How small can Lr⁸³⁺ be?

Lr⁸³⁺ (calcium-like lawrencium) has 20 electrons and a fixed nucleus, with H = Σᵢ(−½∇ᵢ² − 103/rᵢ) + W (continuum, nonrelativistic, atomic units), where W sums 1/rᵢⱼ over 190 pairs. What do bounds on energies prove about ⟨Σrᵢ⟩, ⟨Σrᵢ²⟩ and ⟨Σ1/rᵢ²⟩ in an exact ground state, of energy E?

Bounds are rounded outwards (lower ones down, upper ones up), as are the two percentages that pin ⟨Σ1/rᵢ²⟩. The gap and percentages come from the printed numbers.

The Hartree–Fock determinant [Ar] 3d² ³F gives E ≤ −24993. So for an observable A and any number t, a lower bound L on H + tA gives, in the ground state, t⟨A⟩ ≥ L − E ≥ L + 24993. Smearing the 20 electrons to Gaussians of width s lowers their repulsion, and their difference from a screening charge (charges q shaped like exp(−r²/a²)) has a positive Coulomb energy. Dropping that square gives Onsager's inequality W ≥ Σᵢu(rᵢ) − D, with u(r) = maxₛ[Σq erf(r/√(a² + s²))/r − 1/(√(2π)s)] and D = ΣΣqq′/√(π(a² + a′²)). That leaves independent electrons, whose lowest levels we add up. At t = 0, (q, a) = (1.9, 0.015), (6.7, 0.042), (11.4, 0.12) gives D ≤ 2156.54 (the unrounded sum of self-energies near 96.0, 426, 432 and cross terms near 322, 202, 678). At a few radii, with one term for each Gaussian and the smeared electron's self-energy last, adding the terms as rounded:

r | best s | u(r) | screened charge 103 − ru
0.01 | 0.010 | 108 + 172 + 107 − 40 = 347 | 99.5
0.02 | 0.013 | 80 + 161 + 106 − 31 = 316 | 96.7
0.05 | 0.023 | 37.6 + 115.3 + 99.7 − 17.3 = 235.3 | 91.2
0.1 | 0.041 | 19.0 + 65.9 + 83.8 − 9.7 = 159.0 | 87.1
0.2 | 0.082 | 9.5 + 33.4 + 54.1 − 4.9 = 92.1 | 84.6

Lower bounds on the filled levels of −½∇² − 103/r + u are 1s² −4972.76, 2s² −1102.03, 2p⁶ −1082.74, 3s² −450.55, 3p⁶ −442.36, 3d² −428.63, so E ≥ −23058.54 − 2156.54 ≥ −25216. That gap, 223 or 0.89% of the upper bound's size, gets divided by t, so t can't be small, while a large t distorts the atom.

The virial theorem puts the kinetic energy at T ≤ 25216. Hardy's inequality gives ⟨Σ1/rᵢ²⟩ ≤ 8T ≤ 201728. Filling oscillator shells, 2 × 1.5 + 6 × 2.5 + 12 × 3.5 = 60, gives ⟨Σrᵢ²⟩ ≥ 60²/2T ≥ 0.071. Filling hydrogenic ones gives ⟨Σ1/rᵢ⟩ ≤ 2√((2/2 + 8/8 + 10/18)T) ≤ 508, so ⟨Σrᵢ⟩ ≥ 20²/508 ≥ 0.78. Adding tA to the one-electron potential, and refitting the screening, gives, around the best t:

A | t | L | ⟨A⟩
Σ1/rᵢ² | −0.015 | −26098 | ≤ 73667
Σ1/rᵢ² | −0.03 | −27119 | ≤ 70867
Σ1/rᵢ² | −0.07 | −30995 | ≤ 85743
Σ1/rᵢ² | 0.015 | −24441 | ≥ 36800
Σ1/rᵢ² | 0.03 | −23752 | ≥ 41366
Σ1/rᵢ² | 0.07 | −22235 | ≥ 39400
Σrᵢ | 700 | −24020 | ≥ 1.39
Σrᵢ | 1500 | −22828 | ≥ 1.44
Σrᵢ | 3000 | −20759 | ≥ 1.41
Σrᵢ² | 2000 | −24793 | ≥ 0.100
Σrᵢ² | 5000 | −24297 | ≥ 0.139
Σrᵢ² | 10000 | −23629 | ≥ 0.136

With the term 5000r², (q, a) = (1.8, 0.015), (7.1, 0.047), (11, 0.093) gives D ≤ 2408.31 and, per electron, the lower bounds 1s² −4957.68, 2s² −1064.80, 2p⁶ −1050.60, 3d¹⁰ −354.01, so H + tA ≥ −21888.66 − 2408.31 ≥ −24297. Hence ⟨Σrᵢ²⟩ ≥ (−24297 + 24993)/5000 ≥ 0.139. Compared with t = 0, this filling has 8 more in 3d, with 2 fewer in 3s and 6 fewer in 3p.

With the term 1500r, (q, a) = (1.9, 0.015), (7.3, 0.047), (10.8, 0.091) gives D ≤ 2496.57 and, per electron, the lower bounds 1s² −4927.39, 2s² −991.74, 2p⁶ −985.43, 3d¹⁰ −257.96, so H + tA ≥ −20330.44 − 2496.57 ≥ −22828. Hence ⟨Σrᵢ⟩ ≥ (−22828 + 24993)/1500 ≥ 1.44.

The term −0.03/r² lowers the effective l of s states to √(¼ − 0.06) − ½ = −0.064. Then (q, a) = (1.8, 0.013), (7, 0.041), (11.2, 0.12) gives D ≤ 2209.88 and, per electron, the lower bounds 1s² −5709.29, 2s² −1182.25, 2p⁶ −1104.72, 3s² −471.84, 3p⁶ −448.34, 3d² −431.80, so H + tA ≥ −24908.72 − 2209.88 ≥ −27119. Hence ⟨Σ1/rᵢ²⟩ ≤ (−27119 + 24993)/(−0.03) ≤ 70867.

For comparison, per electron in the determinant's (not canonical) orbitals:

subshell | ⟨1/r²⟩ | ⟨r⟩ | ⟨r²⟩
1s | 21029 | 0.0147 | 0.000287
2s | 2445 | 0.0606 | 0.00429
2p | 814 | 0.0510 | 0.00314
3s | 653 | 0.143 | 0.0231
3p | 217 | 0.134 | 0.0207
3d | 127 | 0.115 | 0.0151
sum over all 20 | 54694 | 1.78 | 0.229

So ⟨Σ1/rᵢ²⟩, of which 1s supplies 77%, is pinned between 75% and 130% of the determinant's value. The bound on ⟨Σrᵢ⟩ reaches 81% (from T alone, 44%), and that on ⟨Σrᵢ²⟩, of which 3p supplies 54%, reaches 61% (from T alone, 31%). Neither gets an upper bound, since for t < 0 the energy is unbounded below.